The best shape of cluster for the Hubbard model with correlated hopping on the dimerized zigzag ladder at n = 5/3

Spin-½ electrons move on an infinite one-dimensional lattice with sites A and B in each cell. Each cell's bonds, with the far end's cell offset in brackets, are of three types:
  α (strong): A–B, with t = 1, κ = 0.8
  β (weak): B–A(1), with t = 0.8, κ = 0.64
  γ (second neighbours): A–A(1), B–B(1), with t = −0.3, κ = −0.24
Each site has four bonds.

  H = Σ_bonds [−t T_ij + κ(X_ij + X_ji)] + Σ_sites U d_i,

with T_ij = Σ_σ (c†_iσ c_jσ + h.c.), n_i = n_i↑ + n_i↓, d_i = n_i↑ n_i↓ and X_ij = Σ_σ (c†_iσ c_jσ + h.c.) n_i,−σ. Here U = 4. There are n = 5/3 electrons per site, or 10/3 per cell, and e is the ground-state energy per site.

Which of these clusters of four sites gives the highest lower bound on e? Sites are named by position, so B1 is site B of cell 1.
  (a) A0 B0 B1 A2
  (b) A0 B0 A1 A2
  (c) A0 A1 B1 A2
  (d) B0 A1 B1 A2
  (e) A0 B0 A1 B1

Bounds are rounded outwards (lower ones down, upper ones up), and a tiny safety margin can shift even round values. Gaps come from the printed numbers.

Averaging a ground state over the lattice's symmetries keeps its energy and gives equivalent terms equal means. All sites are equivalent. So if a cluster operator h has the same total coefficient, for each type of term, as one cell of H − μ Σ n_i, then 2e − (10/3)μ = ⟨h⟩, which is at least the lowest level λ of h over all sectors of particle number and Sᶻ. Each bound has its own best μ, and a cluster's means refer to a mixture of the lowest states of h with the right density. A cell has one α bond, one β bond and two γ bonds, so with the sites numbered as listed, equal weights are:
cluster | bonds | shape | weight of a bond (α, β, γ) | of a site
(a) | α 12, β 34, γ 23 | path | 1, 1, 2 | 1/2
(b) | α 12, β 23, γ 13 34 | triangle, one dangling site | 1, 1, 1 | 1/2
(c) | α 23, β 34, γ 12 24 | triangle, one dangling site | 1, 1, 1 | 1/2
(d) | α 23, β 12 34, γ 13 24 | two triangles | 1, 1/2, 1 | 1/2
(e) | α 12 34, β 23, γ 13 24 | two triangles | 1/2, 1, 1 | 1/2

Upper bounds come from trial states. Uncorrelated sites, filled at random so as to minimize just the on-site terms, have energy 8/3. A Hartree–Fock state (local spins up to 0.17, a net spin of 0.17 per site) gives e ≤ 2.41758. Matrix-product states of bond dimension 16, 40 and 100 give e ≤ 2.41763, 2.41759 and 2.41757, the last with Sᶻ = 1/3 per cell. A gap is the distance from a lower bound to 2.41757, relative to the energy 8/3 − 2.41757 ≈ 0.24910 gained over the uncorrelated sites.

Each bound is at its best μ. N lists the particle numbers in one optimal mixture, with uncertified probabilities.
cluster | equal weights | optimized weights | gap | N | seconds
(a) | 2.22217 | 2.23101 | 75% | 6 (0.33), 7 (0.67) | <0.1
(b) | 2.27746 | 2.41033 | 2.9% | 5 (0.08), 6 (0.30), 7 (0.49), 8 (0.13) | <0.1
(c) | 2.27814 | 2.41033 | 2.9% | 5 (0.080), 6 (0.305), 7 (0.484), 8 (0.131) | <0.1
(d) | 2.32767 | 2.41033 | 2.9% | 6 (0.46), 7 (0.42), 8 (0.12) | <0.1
(e) | 2.36305 | 2.41033 | 2.9% | 6 (0.45), 7 (0.43), 8 (0.12) | <0.1

Clusters (b), (c), (d) and (e) tie for best after optimization, while with equal weights (e) is best. Reweighting helps (b) most, by 0.13287.

The weights of (a), at μ = 4.87, round to
  h = −T_12 − 0.8 T_34 + 0.6 T_23 + 0.94 X_12 + 0.66 X_21 + 0.52 X_34 + 0.76 X_43 − 0.48 X_32 − 0.48 X_23 + 1.84 d_1 + 1.93 d_2 + 2.07 d_3 + 2.16 d_4 − 2.23 n_1 − 2.53 n_2 − 2.54 n_3 − 2.44 n_4.
With 0, 1, 2, … electrons the lowest levels are about 0.00, −3.72, −6.79, −8.65, −9.96, −11.07, −11.772, −11.771, −11.48. The proved minimum gives e ≥ [−11.77185 + 4.87 × 10/3]/2 ≥ 2.23074. A separate certificate, not shown, has less rounded coefficients, and its own minimum over all particle numbers gives 2.23101.

For (b), at μ = 4.77, h is the sum over rows of the coefficient times the average of the operators.
operators | equal share | mean at equal shares (uncertified) | optimized coefficient, rounded
T_ij on γ bonds, total 0.6:
  T_13 | 1/2 | −0.18 | 0.6
  T_34 | 1/2 | 0.30 | 0
d_i, total 8:
  d_1 | 1/4 | 0.61 | 1.96
  d_2 | 1/4 | 0.46 | 1.79
  d_3 | 1/4 | 0.69 | 2.05
  d_4 | 1/4 | 0.91 | 2.2
X_ij on α bonds, total 1.6:
  X_12 | 1/2 | −0.80 | 0.8
  X_21 | 1/2 | −0.80 | 0.8
X_ij on β bonds, total 1.28:
  X_23 | 1/2 | −0.57 | 0.65
  X_32 | 1/2 | −0.57 | 0.63
X_ij on γ bonds, total −0.48:
  X_13 | 1/2 | −0.18 | −0.48
  X_34 | 1/2 | 0.30 | 0
X_ij on γ bonds, total −0.48:
  X_31 | 1/2 | −0.18 | −0.48
  X_43 | 1/2 | 0.30 | 0
n_i, total −9.54:
  n_1 | 1/4 | 1.61 | −2.41
  n_2 | 1/4 | 1.46 | −2.59
  n_3 | 1/4 | 1.69 | −2.34
  n_4 | 1/4 | 1.91 | −2.2
The terms that leave no choice add −T_12 − 0.8 T_23.
The levels are about 0.00, −3.55, −6.50, −8.70, −9.68, −11.078, −11.080, −11.080, −11.080. The proved minimum gives e ≥ [−11.08001 + 4.77 × 10/3]/2 ≥ 2.40999. A separate certificate with less rounded coefficients gives 2.41033. Equal weights let ⟨X_43⟩ exceed ⟨X_31⟩ by 0.48, and the optimum brings both to about −0.06.

The gap 0.00724 of (b) splits among the terms of H by the difference of their uncertified means:
term | coefficient per site | mean in the bound | in the best trial state | part of the gap
T_ij on α bonds | −0.5 | −0.53445 | −0.57366 | 0.0196
T_ij on β bonds | −0.4 | −0.44306 | −0.50248 | 0.0238
T_ij on γ bonds | 0.3 | −0.05741 | −0.24218 | −0.0554
d_i | 4 | 0.66667 | 0.66667 | 0.0000
X_ij on α bonds | 0.8 | −0.53445 | −0.57366 | −0.0314
X_ij on β bonds | 0.64 | −0.44306 | −0.50248 | −0.0380
X_ij on γ bonds | −0.24 | −0.05741 | −0.24218 | 0.0443
X_ij on γ bonds | −0.24 | −0.05741 | −0.24218 | 0.0443

Two shapes can share H, each adding its own λ. Pairing (b) with (a), (c), (d) or (e) gains nothing at this precision.

Result: 2.41033 ≤ e ≤ 2.41757, a gap of 2.9%. The lower bound comes from the separate certificate for cluster (b).

With U and κ set to zero, the optimized bounds become (a) −0.80001, (b) −0.80001, (c) −0.80001, (d) −0.80001 and (e) −0.80001, so now (a), (b), (c), (d) and (e) tie for best.